Sums of squares for the gap of a qutrit chain with a matrix-product ground state

On an infinite chain with the states |0⟩, |1⟩, |2⟩, Ω has amplitudes ⋯A(s₁)A(s₂)⋯, where
A(0) = [[1,−1], [1,−2]]
A(1) = [[1,0], [−2,1]]
A(2) = [[1,0], [1,1]]
In H = Σhᵢ, each h projects 2 adjacent sites on the kernel of their density matrix in Ω. Bound the bulk gap Δ.

All bounds are rounded outwards (lower ones down, upper ones up). The percentage width comes from the printed bounds, as does the percentage after “at least”, which is rounded down.

The entries of A(s₁)A(s₂) give the 2-site states that occur in Ω:
(1,1): 3|01⟩ + |10⟩ + |11⟩ + |12⟩ + |20⟩ + |21⟩ + |22⟩
(1,2): |00⟩ − |01⟩ − |02⟩ − |10⟩ − |20⟩
(2,1): −|00⟩ + 5|01⟩ − |02⟩ − |10⟩ − 4|11⟩ − |12⟩ + 2|20⟩ − |21⟩ + 2|22⟩
(2,2): 3|00⟩ − 2|01⟩ − 2|02⟩ + |11⟩ + |12⟩ − 3|20⟩ + |21⟩ + |22⟩
They span 4 of 9 dimensions. Products of length 2 span all 2×2 matrices and 3 sites have exactly 4 zero-energy states. So on any longer stretch those differ only by their end indices, and Ω is the infinite chain's only one. The range of h is the orthogonal complement, spanned by these orthogonal vectors (squared norms in brackets):
φ₁ = |12⟩ − |21⟩ (2)
φ₂ = |11⟩ − |12⟩ − |21⟩ + |22⟩ (4)
φ₃ = |01⟩ + 2|02⟩ − |10⟩ − 2|20⟩ (10)
φ₄ = 2|00⟩ + |01⟩ + |10⟩ − |12⟩ − |21⟩ − 2|22⟩ (12)
φ₅ = 14|00⟩ − 5|01⟩ + 12|02⟩ − 5|10⟩ − 3|11⟩ + 2|12⟩ + 12|20⟩ + 2|21⟩ + 7|22⟩ (600)

The transfer map E(X) = ΣA(s)XA(s)ᵀ is [[3,−1,−1,1], [0,0,−1,2], [0,−1,0,2], [6,−3,−3,6]] on X₁₁,X₁₂,X₂₁,X₂₂. From x(x − 1)(x − 3)(x − 5) = 0 its top eigenvalue is λ = 5, with left eigenvector L = [[3,−1], [−1,1]] and right R = [[1,2], [2,6]]. The next in modulus is 3, so the correlation length is 1.96.

Upper bound. Superpose, with phases zˣ = e^(ikx), the states in which site x has B in place of A, where B(0) = e₁₁ − e₂₁ + 2e₂₂, B(1) = 3e₁₁ − e₁₂ − 4e₂₁, B(2) = −e₂₁ in matrix units eᵢⱼ. A term of H feels only the copies with B under it, and each φ contributes:
φ | N = ⟨φ|BA + zAB⟩ | tr(N†LNR)/‖φ‖²
φ₁ | (2−3z)e₁₁ + (−1+z)e₁₂ − 3e₂₁ + ze₂₂ | 15 − 13 cos k
φ₂ | 3e₁₁ − 9ze₂₁ + 3ze₂₂ | 27/2 + (9/2) cos k
φ₃ | (1+6z)e₁₁ + (1−z)e₁₂ + (3+18z)e₂₁ − 7ze₂₂ | 66/5 + (32/5) cos k
φ₄ | (3+9z)e₁₁ + (−2−4z)e₁₂ + 18ze₂₁ − 6ze₂₂ | 21/2 + (9/2) cos k
φ₅ | 9ze₁₁ + (−8−22z)e₁₂ + (54+45z)e₂₁ + (−36−45z)e₂₂ | 657/50 + (261/25) cos k
The sum 3267/50 + (321/25) cos k, over λ²tr(LR) = 125, is the energy per site: 3909/6250 at k = 0. Less their component −3/25 along Ω, copies 0,1,2,3 sites apart overlap by 1191/625, 696/625, 393/625, 0.371, and the Fourier sum of all overlaps is the squared norm per site, 7.235. So Δ ≤ 0.0865. The single mode Σₓe^(ikx)(Oₓ − ⟨O⟩)Ω with O = |1⟩⟨1| and k = 0 gives 29/120. Optimizing B on 1, 2, 3, 4, 5 sites (8, 24, 72, 216, 648 parameters, 2 s) gives Δ ≤ 0.0608, 0.0578, 0.0571, 0.0568, 0.0566 at k = 0.

Lower bounds. Let εₘ be the least nonzero level of m consecutive terms with open ends. Terms more than 1 apart commute, so their products are ≥ 0, and ‖h‖ ≤ 1. Squaring the block and adding its translates, as Knabe did, then gives Δ ≥ (mεₘ − 1)/(m − 1), which no length below makes positive. More flexibly, a semidefinite program makes Σᵢⱼhᵢhⱼ/(m − |i − j|) − γΣhᵢ/m + Y⊗1 − 1⊗Y ≥ 0 on the block, where Y acts on the excited states of m − 1 terms, within each class of strings that they connect. Over all translates Y cancels and only distant products are missing, so H² ≥ γH and Δ ≥ γ.
m | largest matrix | εₘ ≥ | unknowns in Y | γ | seconds
2 | 27 | 0.1824 | 15 | fails (≈ −0.38) | 0.02
3 | 81 | 0.1269 | 276 | 0.0221 | 0.1
4 | 243 | 0.0963 | 3003 | 0.0414 | 9

What mattered at m = 3. Each version of that inequality is limited by a worst block state (uncertified), whose products at distance 0, 1, … add up to about the best γ, in units of its energy. With Y = 0 it has 23.6, 52.8, 23.6% of its energy on successive terms, whereas Y forces equal shares.
version | products by distance | γ
Y = 0 | 1.000, −1.325, 0.063 | none
no products beyond distance 1 | 1.000, −1.218 | none
full | 1.0000, −1.0380, 0.0602 | 0.0221

So 0.0414 ≤ Δ ≤ 0.0566, a width of 27% of the upper bound. The level ε₄ exceeds Δ by at least 70%. A ring of 9 sites has gap 0.0508 (uncertified).